A donor in a parabolic well and a parallel magnetic field

The confinement has ω_x = 0.5, and B = 1 lies along z. In effective atomic units and without spin, H = ½(p + A)² + 0.125x² − 1/r, with A = (0, x, 0). Enclose E, the lowest level with even parity under (x, y) → (−x, −y) and even parity under z → −z, in the 3D continuum.

Bounds, including intermediate ones, are rounded outwards (lower ones down, upper ones up). Gaps and percentages come from the printed numbers.

Expanded, H = H₀ − 1/r with H₀ = ½p² + 0.625x² + x p_y. Its normal modes have Ω⁴ − 1.25Ω² = 0, or Ω = 0 and 1.118, and motion along z is free. So its spectrum in the sector starts at E₀ ≈ 0.5590.

By the diamagnetic inequality, 0.45(p + A)² − 1/r ≥ −0.5/0.9. The rest of H is at least 0.0935, so E ≥ −0.4621. Giving 0.095p² to the attraction puts its level n = 1 at −0.5/0.19. Then H₀ − 0.095p² has Ω⁴ − 1.0125Ω² = 0, or Ω = 0 and 1.0062, so it's at least 0.5031. Together, E ≥ −2.1285. From above, the trial function e^(−λr) with nℓ, m = 1s, 0 has ⟨H⟩ = 0.5λ² − λ + 0.625/λ², and λ = 1.4 gives E ≤ −0.1011.

To prove E ≥ ε, show that H − ε has no negative eigenvalue. For a share t of the kinetic energy, write H − ε = [t(p² + λ²)/2 − 1/r] + W. The bracket is diagonal in the Sturmians, which are Coulomb functions with the common exponent λ and ⟨1/r⟩ = 1. Its entries are tλn − 1, with n = radial nodes + ℓ + 1, so only the first few are negative. If W ≥ 0, then W ≥ WP(PWP)⁻¹PW for any projector P (Aronszajn), and with P on a few Sturmians that leaves a finite matrix. For one function φ, with w = ⟨s, Wφ⟩ on each Sturmian s, the determinant changes sign, so that one negative eigenvalue is lifted, if ⟨φ, Wφ⟩ + Σw²/(tλn − 1) < 0. Sturmians left out of a table have w = 0.

Take t = 0.19, λ = 3.5 and ε = −0.67. Then H₀ − 0.095p² has Ω⁴ − 1.0125Ω² = 0, or Ω = 0 and 1.00623, so it's at least 0.50311. That is at least ε + tλ²/2 = 0.49375, so W ≥ 0. For the single Sturmian φ with nℓ, m = 1s, 0,
  Wφ = [2.835/r − 5.455 + 0.625x² + x p_y]φ.
The table has each operator's element between s and φ at λ = 1. By scaling, w is their sum with the weights −5.455/3.5 ≈ −1.5586, 0.625/3.5³ ≈ 0.014577 and 1/3.5 ≈ 0.28571, plus 2.835 for s = φ.
s (nℓ, m) | overlap | x² | x p_y | w | tλn − 1 | w²/(tλn − 1)
1s, 0 | 1 | 1 | 0 | 1.291 | −0.335 | −4.975
2s, 0 | −√2/2 | −3√2/2 | 0 | 1.071 | 0.33 | 3.476
3s, 0 | 0 | √3 | 0 | 0.02525 | 0.995 | 6.4e-4
3d, 2 | 0 | 3/2 | 1/2 | 0.1647 | 0.995 | 0.02726
3d, 0 | 0 | −√6/2 | 0 | −0.01785 | 0.995 | 3.2e-4
3d, −2 | 0 | 3/2 | −1/2 | −0.1210 | 0.995 | 0.01471
4s, 0 | 0 | −1/2 | 0 | −0.007289 | 1.66 | 3.2e-5
4d, 2 | 0 | −√6/4 | 0 | −0.008927 | 1.66 | 4.8e-5
4d, 0 | 0 | 1/2 | 0 | 0.007289 | 1.66 | 3.2e-5
4d, −2 | 0 | −√6/4 | 0 | −0.008927 | 1.66 | 4.8e-5
The last column and ⟨φ, Wφ⟩ = 1.291 add up to −0.16 < 0. That lifts the bracket's only negative entry, so E ≥ −0.67.

A mixture φ = Σ c·s does better, at t = 0.19, λ = 3 and ε = −0.388. Then H₀ − 0.095p² has Ω⁴ − 1.0125Ω² = 0, or Ω = 0 and 1.00623, so it's at least 0.50311. That covers ε + tλ²/2 = 0.467. With ⟨X⟩ for ⟨s, Xφ⟩ at λ = 3,
  w = ⟨s, Wφ⟩ = 2.43·n·c − 4.112⟨1⟩ + 0.625⟨x²⟩ + ⟨x p_y⟩.
s (nℓ, m) | c | ⟨1⟩ | ⟨x²⟩ | ⟨x p_y⟩ | w | tλn − 1 | w²/(tλn − 1)
1s, 0 | 6 | 2.4714 | 0.37936 | 0 | 4.6547 | −0.43 | −50.387
2s, 0 | −2 | −2.74755 | −0.989923 | 0 | 0.95922 | 0.14 | 6.5722
3s, 0 | 0 | 0.81650 | 1.1107 | 0 | −2.6633 | 0.71 | 9.9904
3d, 2 | 0 | 0 | 0.72617 | 1.4714 | 1.9253 | 0.71 | 5.2208
3d, 0 | 0 | 0 | −0.59292 | 0 | −0.37058 | 0.71 | 0.193
3d, −2 | 0 | 0 | 0.72617 | −1.4714 | −1.0175 | 0.71 | 1.4582
4s, 0 | 0 | 0 | −0.58252 | 0 | −0.36408 | 1.28 | 0.104
4d, 2 | 0 | 0 | −0.52098 | −0.57735 | −0.90296 | 1.28 | 0.63698
4d, 0 | 0 | 0 | 0.42538 | 0 | 0.26586 | 1.28 | 0.0552
4d, −2 | 0 | 0 | −0.52098 | 0.57735 | 0.25174 | 1.28 | 0.0495
5s, 0 | 0 | 0 | 0.11712 | 0 | 0.073200 | 1.85 | 0.00290
5d, 2 | 0 | 0 | 0.120014 | 0 | 0.075009 | 1.85 | 0.00304
5d, 0 | 0 | 0 | −0.097991 | 0 | −0.061244 | 1.85 | 0.00203
5d, −2 | 0 | 0 | 0.120014 | 0 | 0.075009 | 1.85 | 0.00304
Here Σ cw = 26.01 and the last column sums to −26.10. Their total is negative, so E ≥ −0.388.

Now P takes all Sturmians with n ≤ N. The upper bound is Rayleigh–Ritz's in the same shells, with its own λ, and both are checked in interval arithmetic.
N | functions | λ | t | lower | upper | gap/binding | seconds, given λ
1 | 1 | 3.5 | 0.19 | −0.67 | −0.10 | 0.69 | 0.01
2 | 2 | 3 | 0.193 | −0.371 | −0.13 | 0.29 | 0.01
3 | 6 | 2.9 | 0.193 | −0.312 | −0.243 | 0.083 | 0.02
5 | 19 | 2.9 | 0.186 | −0.2815 | −0.2667 | 0.018 | 0.02
7 | 44 | 2.9 | 0.185 | −0.2742 | −0.27102 | 0.0038 | 0.03
10 | 110 | 2.9 | 0.18 | −0.27236 | −0.27184 | 6.3e-4 | 0.04
14 | 280 | 2.9 | 0.18 | −0.271971 | −0.2719494 | 2.6e-5 | 0.2
17 | 489 | 2.9 | 0.18 | −0.2719553 | −0.2719529 | 2.9e-6 | 0.7
With E₀ ≈ 0.55901699, the binding energy obeys 0.8309698 ≤ E₀ − E ≤ 0.8309723, and relative gaps use its lower end. The earlier lower bounds fall short of the best upper one by 23% (diamagnetic inequality), 223% (shared kinetic energy), 48% (one-function projection) and 14% (mixture).

Perturbation theory from −1/2 adds 0.625 at first order, and −1075/768 (ℓ = 0) and −149/96 (ℓ = 2) at second order. Its total, −2.83, is below the best lower bound by 308% of the binding energy.

Keeping only the lowest angular momenta, at N = 14 and the same λ, with t searched afresh:
max ℓ | its weight in ψ at N = 17 (uncertified) | lower | upper
0 | 0.9358 | −0.352 | −0.14
2 | 0.0590 | −0.288 | −0.255
4 | 0.0046 | −0.2756 | −0.2694
6 | 4.8e-4 | −0.27283 | −0.27152
8 | 6.0e-5 | −0.27216 | −0.271877

The best Ritz function's moments (uncertified), with the first trial's in brackets, are ⟨1/r⟩ ≈ 1.24 (1.40), ⟨x²⟩ ≈ 0.428 (0.510), ⟨y²⟩ ≈ 0.550 (0.510), ⟨z²⟩ ≈ 0.710 (0.510) and ⟨L_z⟩ ≈ 0.0528 (0).

Other levels, bounded the same way:
sector | level | lower | upper | level − E ≥ | ≤
even m, odd in z | 1 | 0.3145 | 0.3224 | 0.5864 | 0.5944
odd m, even in z | 1 | 0.1844 | 0.1857 | 0.4563 | 0.4577

The sector's lowest level of H + gx² is concave in g, and its slope is the mean ⟨x²⟩. So the chords between lower bounds at ±g and E ≤ −0.2719529 enclose that mean.
g | lower at g | lower at −g | mean ≥ | ≤
0.04 | −0.2552336 | −0.2895668 | 0.417 | 0.441
0.004 | −0.2702461 | −0.2736734 | 0.4267 | 0.4302
0.0004 | −0.2717840 | −0.2721268 | 0.422 | 0.435